Moment hierarchy for the mixed-spin (1, 1/2) Heisenberg model on the stacked prismatic pentagonal lattice, J = (−1, 0.4, 0.2, −0.8, 0.2)

Spins 1 (A sites) and 1/2 (B sites) sit on the infinite stacked prismatic pentagonal lattice (identical layers directly above each other). Its 3D cell has three sites (A, B1, B2), and B2(−1,0,0) is B2 shifted by (−1,0,0) cells. Each cell's eight bonds form five symmetry classes:
class 1, J₁ = −1: B1–B2, B1–B2(−1,0,0) (in a layer, making chains)
class 2, J₂ = 0.4: A–B1, A–B2(0,−1,0) (in a layer, making three-site paths)
class 3, J₃ = 0.2: A–A(1,0,0) (in a layer, making chains)
class 4, J₄ = −0.8: B1–B1(0,0,1), B2–B2(0,0,1) (between layers, making chains)
class 5, J₅ = 0.2: A–A(0,0,1) (between layers, making chains)
H = Σ J Sᵢ·Sⱼ counts each bond once, with ħ = 1. Bound the ground-state energy per site, e.

Bounds and proved ranges are rounded outwards (lower ends down, upper ends up). Gaps and percentages come from the printed numbers.

Let c₁, c₂, c₃, c₄, c₅ be the means of ⟨S·S⟩ over each class. Then e = −(2/3)c₁ + (4/15)c₂ + (1/15)c₃ − (8/15)c₄ + (1/15)c₅. Squares give a first bound. Their four-spin terms cancel by S×S = iS, and an unbonded pair is given its extreme S·S.
Let S be A's spin, and L₂ the sum over B1, B2(0,−1,0), L₃ the sum over A(1,0,0), A(−1,0,0) and L₅ the sum over A(0,0,1), A(0,0,−1). For U = −3S − L₂ − 0.3 L₃ − 0.3 L₅ + iS×(L₂ + 0.3 L₃ + 0.3 L₅) and V = 3 + S·(L₂ + 0.3 L₃ + 0.3 L₅),
  0 ≤ U†·U + V² = 27 + 15S·L₂ + 5.13 S·L₃ + 5.13 S·L₅ + 3L₂² + 1.8 L₂·L₃ + 1.8 L₂·L₅ + 0.27 L₃² + 0.54 L₃·L₅ + 0.27 L₅².
On average S·L₂ = 2c₂, S·L₃ = 2c₃, S·L₅ = 2c₅, L₂² ≤ 2, L₂·L₃ ≤ 2, L₂·L₅ ≤ 2, L₃² ≤ 6, L₃·L₅ ≤ 4 and L₅² ≤ 6, so 30c₂ + 10.26 c₃ + 10.26 c₅ ≥ −45.6.
Multiplying by 0.006498 gives e ≥ −0.29631 + R, with the remainder R = −0.66667 c₁ + 0.07173 c₂ − 0.000003 c₃ − 0.53334 c₄ − 0.000003 c₅ (rounded away from zero). Since c₁ ≤ 1/4, c₂ ≥ −1, c₃ ≤ 1, c₄ ≤ 1/4 and c₅ ≤ 1, R ≥ −0.37174. So e ≥ −0.6681.

Any state bounds e from above. These repeat a unit along the given cell vectors, perhaps with commuting or disjoint gates on top, so that interval arithmetic can evaluate them on the infinite lattice.
optimized unit | repeated by | e ≤
six unentangled spins | (1,0,1) (1,0,−1) (0,1,0) | −0.4592
six spins with 16 commuting gates exp(−iθSᶻSᶻ), one a bond, in local axes | (1,0,1) (1,0,−1) (0,1,0) | −0.4829
one 12-site cluster | (2,0,0) (1,−1,1) (0,0,2) | −0.4777
two 12-site clusters joined by four 4-site, two 3-site and one 2-site gate | (2,0,0) (1,−1,0) (0,0,4) | −0.4821

The matrix ⟨P†Q⟩ over any list of operators is positive semidefinite in every state. A ground state averaged over symmetries keeps its energy, so entries can be equated under translations and 8 point operations, and many vanish or coincide by spin symmetries and time reversal. Optimizing over the remaining entries, or moments, is a semidefinite program, whose dual certificate is verified in interval arithmetic. Lists are centred on A and B1, with 1 included, and reach is the sum of an operator's sites' distances from the centre, in bonds. For example, with A, B1, A(1,0,0) as sites 0 to 2, the matrix's real part, summed over components, includes
P \ Q | S₀ | S₁ | S₂ | iS₀×S₁ | iS₀×S₂
S₀ | 2 | c₂ | c₃ | −c₂ | −c₃
S₁ | c₂ | 3/4 | ⟨S₁·S₂⟩ | c₂ | 0
S₂ | c₃ | ⟨S₁·S₂⟩ | 2 | 0 | c₃
iS₀×S₁ | −c₂ | c₂ | 0 | 1 − (1/2)c₂ | 2⟨S₁·S₂⟩ − Re⟨(S₀·S₁)(S₀·S₂)⟩
iS₀×S₂ | −c₃ | 0 | c₃ | 2⟨S₁·S₂⟩ − Re⟨(S₀·S₁)(S₀·S₂)⟩ | 4 − c₃ − ⟨(S₀·S₂)²⟩

rung | operators added (how many at each centre) | moments | e ≥ | relative gap to −0.4829 | uncertified c₁, c₂, c₃, c₄, c₅ | seconds
1 | Sᵢ to reach 1 (7+6) | 15 | −1.2866 | 166% | 0.75, −0.82, −2.00, 0.71, −0.82 | <0.1
2 | Sᵢ to reach 2 (27+21) | 59 | −1.2348 | 156% | 0.74, −0.49, −1.66, 0.73, −1.66 | <0.1
3 | Sᵢ·Sⱼ on bonds to reach 4 (38+29) | 196 | −0.6597 | 37% | 0.23, −0.63, −1.86, 0.18, −1.78 | 0.1
4 | Sᵢ×Sⱼ on bonds to reach 4 (38+29) | 439 | −0.5331 | 10% | 0.24, −0.47, −1.00, 0.22, −0.96 | 0.2
5 | rank-2 SᵢSⱼ on bonds to reach 4 (38+29) | 439 | −0.5331 | 10% | 0.24, −0.47, −1.00, 0.22, −0.95 | 0.3
6 | products of spins two steps apart to reach 2 (105+75) | 1311 | −0.5131 | 6.3% | 0.23, −0.41, −1.00, 0.22, −0.96 | 2
7 | three-spin products to reach 2 (60+40) | 1361 | −0.5070 | 5.0% | 0.23, −0.38, −1.01, 0.22, −0.96 | 2
8 | Sᵢ to reach 3 (71+55); products of spins two steps apart to reach 3 (129+93); three-spin products to reach 4 (204+148) | 4174 | −0.5013 | 3.8% | 0.24, −0.34, −1.01, 0.23, −0.98 | 34
Rank 2 is the symmetric traceless part of the tensor product, and pairs two steps apart get all three products. Three-spin products live on connected triples, as Sᵢ(Sⱼ·Sₖ) and Sᵢ·(Sⱼ×Sₖ). The levels of a two-arm star require 2c₃ ≥ −3, but rungs 1, 2 and 3 have −4.00, −3.32 and −3.72. Rung 4 has −2.00.

Starting from rung 7's −0.5070, each group of operators is either dropped or extended by one shell, and the extensions' gains were used to choose rung 8:
operators | e ≥ if dropped | next reach (how many) | moments | e ≥ if extended
Sᵢ | −0.5206 | 3 (71+55) | 1735 | −0.5054
Sᵢ·Sⱼ on bonds | −0.5107 | 5 (110+83) | 2052 | −0.5064
Sᵢ×Sⱼ on bonds | −0.5191 | 5 (110+83) | 2714 | −0.5051
rank-2 SᵢSⱼ on bonds | −0.5070 | not run | – | –
products of spins two steps apart | −0.5169 | 3 (129+93) | 1603 | −0.5062
three-spin products | −0.5131 | 3 (172+124) | 2012 | −0.5033
Dropping Sᵢ costs most, 0.0136 or 56% of that rung's gap. Of the extensions that were run, that of three-spin products gains most, 0.0037 or 15% of that rung's gap. Adding Sᵢ·Sⱼ on bonds gained 0.5751 at first, but only 0.0037 of that is lost by dropping them now.

Rung 8 raises the −0.6681 worked out above to −0.5013, with a separate certificate that isn't printed. So −0.5013 ≤ e ≤ −0.4829, which is 0.0237 to 0.0421 below the unentangled state's −0.4592. Diagonalizing 15 sites with periods (2,0,−1) (1,0,2) (0,1,1) gives an uncertified −0.4243, which the upper bound rules out for the infinite lattice. Minimizing and maximizing a mean under rung 7 and e ≤ −0.4829 bounds it too.
symmetry-averaged mean | rung 8, uncertified | best trial state | proved range
c₁ | 0.235 | 0.239 | ≥ 0.175
c₂ | −0.342 | −0.255 | −0.656 to −0.102
c₃ | −1.012 | −0.986 | not run
c₄ | 0.226 | 0.233 | not run
c₅ | −0.977 | −0.986 | −1.350 to −0.156
S·S on A–B1(0,0,1) (2 steps) | −0.053 | not run | −0.311 to 0.199
S·S on A–A(1,0,1) (2 steps) | 0.882 | not run | ≥ 0.186
S·S on A–B2(0,0,1) (3 steps) | −0.114 | not run | −0.362 to 0.139
S·S on A–B1(1,0,1) (3 steps) | −0.201 | not run | not run
S·S on A–B2(0,0,2) (4 steps) | −0.133 | not run | not run

At other values of J₂, rung 7 and a state with commuting gates, its repeating unit and angles chosen afresh for each row, give these bounds, beside some of the rung's uncertified means:
J₂ | e ≥ | e ≤ | relative gap | c₂ | S·S on A–B1(0,0,1)
−0.2 | −0.4686 | −0.4576 | 2.4% | 0.12 | 0.02
0 | −0.4600 | −0.4509 | 2.0% | 0.00 | 0.00
0.2 | −0.4708 | −0.4584 | 2.7% | −0.17 | −0.03
0.6 | −0.5721 | −0.5270 | 8.6% | −0.59 | −0.07
0.8 | −0.6615 | −0.5909 | 12% | −0.74 | −0.10
1.2 | −0.8846 | −0.7630 | 16% | −0.90 | −0.13